H₂⁺ in a hard spheroid

Let r₁ and r₂ be the distances from z = −2 and z = 2 on the axis. An electron is kept to r₁ + r₂ < 12, with ψ = 0 on the boundary and H = −½∇² − 1/r₁ − 1/r₂, in atomic units. Enclose E, the lowest level with L_z = 2, in the 3D continuum.

Bounds are rounded outwards (lower ones down, upper ones up), as are the least and greatest ratios before they are added. Gaps come from the printed numbers.

Removing the wall and merging the charges gives E ≥ −2/9.

With ξ, η = (r₁ ± r₂)/4 and ψ = (x + iy)² f(ξ)g(η), 2r₁r₂(H − ε)ψ/ψ = α(ξ) + β(η), where
  αf = (1 − ξ²)f″ − 6ξf′ − (8εξ² + 8ξ)f,
  βg = (η² − 1)g″ + 6ηg′ + 8εη²g.
For positive f and g that vanish at the wall, min α + min β ≥ 0 proves E ≥ ε, and max α + max β ≤ 0 proves E ≤ ε, since (H − ε)ψ/ψ then has one sign (Barta). Put ξ = 1 + 2t in f and η = 1 − 2t in g, with derivatives in t from now on. When a quotient's numerator and denominator are expanded in t^j(1 − t)^(n − j), it is a weighted mean of the ratios of their coefficients.

At ε = −0.022:
  αf = −(t + t²)f″ − (3 + 6t)f′ − (7.824 + 15.296t − 0.704t²)f, and a finite α needs f″(1) = −(9/2)f′(1),
  f = (1 − t)(55 − 92t + 65t² − 24t³ + 4t⁴) = 55 − 147t + 157t² − 89t³ + 28t⁴ − 4t⁵,
  α = (10.68 − 54.472t + 141.392t² − 203.232t³ + 181.568t⁴ − 78.08t⁵ + 2.816t⁶)/(55 − 92t + 65t² − 24t³ + 4t⁴),
  with ratios 10.68/55 ≈ 0.1942, 9.608/238 ≈ 0.0404, 29.232/430 ≈ 0.0680, 31.216/416 ≈ 0.0750, 35.704/227 ≈ 0.1573, 32.648/66 ≈ 0.4947, 0.672/8 ≈ 0.0840.
  βg = −(t − t²)g″ − (3 − 6t)g′ − (0.176 − 0.704t + 0.704t²)g,
  g = 18 − t + t²,
  β = (−0.168 − 1.152t + 0.448t² + 1.408t³ − 0.704t⁴)/(18 − t + t²),
  with ratios −0.168/18 ≈ −0.0093, −1.824/71 ≈ −0.0257, −4.016/106 ≈ −0.0379, −1.824/71 ≈ −0.0257, −0.168/18 ≈ −0.0093.
Since 0.040 − 0.038 > 0, E ≥ −0.022.

At ε = −0.016:
  αf = −(t + t²)f″ − (3 + 6t)f′ − (7.872 + 15.488t − 0.512t²)f,
  f = (1 − t)(135 − 218t + 140t² − 40t³ + 2t⁴ + t⁵) = 135 − 353t + 358t² − 180t³ + 42t⁴ − t⁵ − t⁶,
  α = (−3.72 − 61.784t + 344.424t² − 652.056t³ + 511.456t⁴ − 125.328t⁵ − 14.464t⁶ + 0.512t⁷)/(135 − 218t + 140t² − 40t³ + 2t⁴ + t⁵),
  with ratios −3.72/135 ≈ −0.0276, −87.824/727 ≈ −0.1208, −104.4/1667 ≈ −0.0626, 13.104/2115 ≈ 0.0062, −18.408/1607 ≈ −0.0115, −63.936/732 ≈ −0.0873, −13.6/185 ≈ −0.0735, −0.96/20 ≈ −0.0480.
  βg = −(t − t²)g″ − (3 − 6t)g′ − (0.128 − 0.512t + 0.512t²)g,
  g = 25 − t + t²,
  β = (−0.2 − 1.072t + 0.56t² + 1.024t³ − 0.512t⁴)/(25 − t + t²),
  with ratios −0.2/25 ≈ −0.0080, −1.872/99 ≈ −0.0189, −3.856/148 ≈ −0.0261, −1.872/99 ≈ −0.0189, −0.2/25 ≈ −0.0080.
Since 0.007 − 0.008 < 0, E ≤ −0.016.

Polynomials fitted to flatten α and β do better, and are checked exactly. Numerical solutions guide the fits and each ε. The ranges are taken at ε ≈ E, and gaps are relative to the free level's binding 1/18 for charge 1. Degrees 2 and 3 gave no enclosure.
degree | range of α | range of β | lower | upper | relative gap | seconds
4 | 0.34 | 4.1e-7 | −0.035 | −0.012 | 0.41 | 0.2
6 | 0.024 | 2.3e-10 | −0.01906 | −0.01815 | 0.016 | 0.1
8 | 0.0011 | 8.3e-14 | −0.018644 | −0.018602 | 7.6e-4 | 0.2
11 | 7.8e-6 | 2.0e-16 | −0.01862343 | −0.01862312 | 5.6e-6 | 0.2
15 | 1.1e-8 | 3.0e-16 | −0.01862327960 | −0.01862327917 | 7.7e-9 | 0.2
α and β approach the separation constants 0.02133 and −0.02133 (uncertified).

Varying the wall's ξ:
wall's ξ | lower | upper
2.4 | 0.218352 | 0.218353
3 | −0.018624 | −0.018623
3.8 | −0.131154 | −0.131153
4.6 | −0.170872 | −0.170871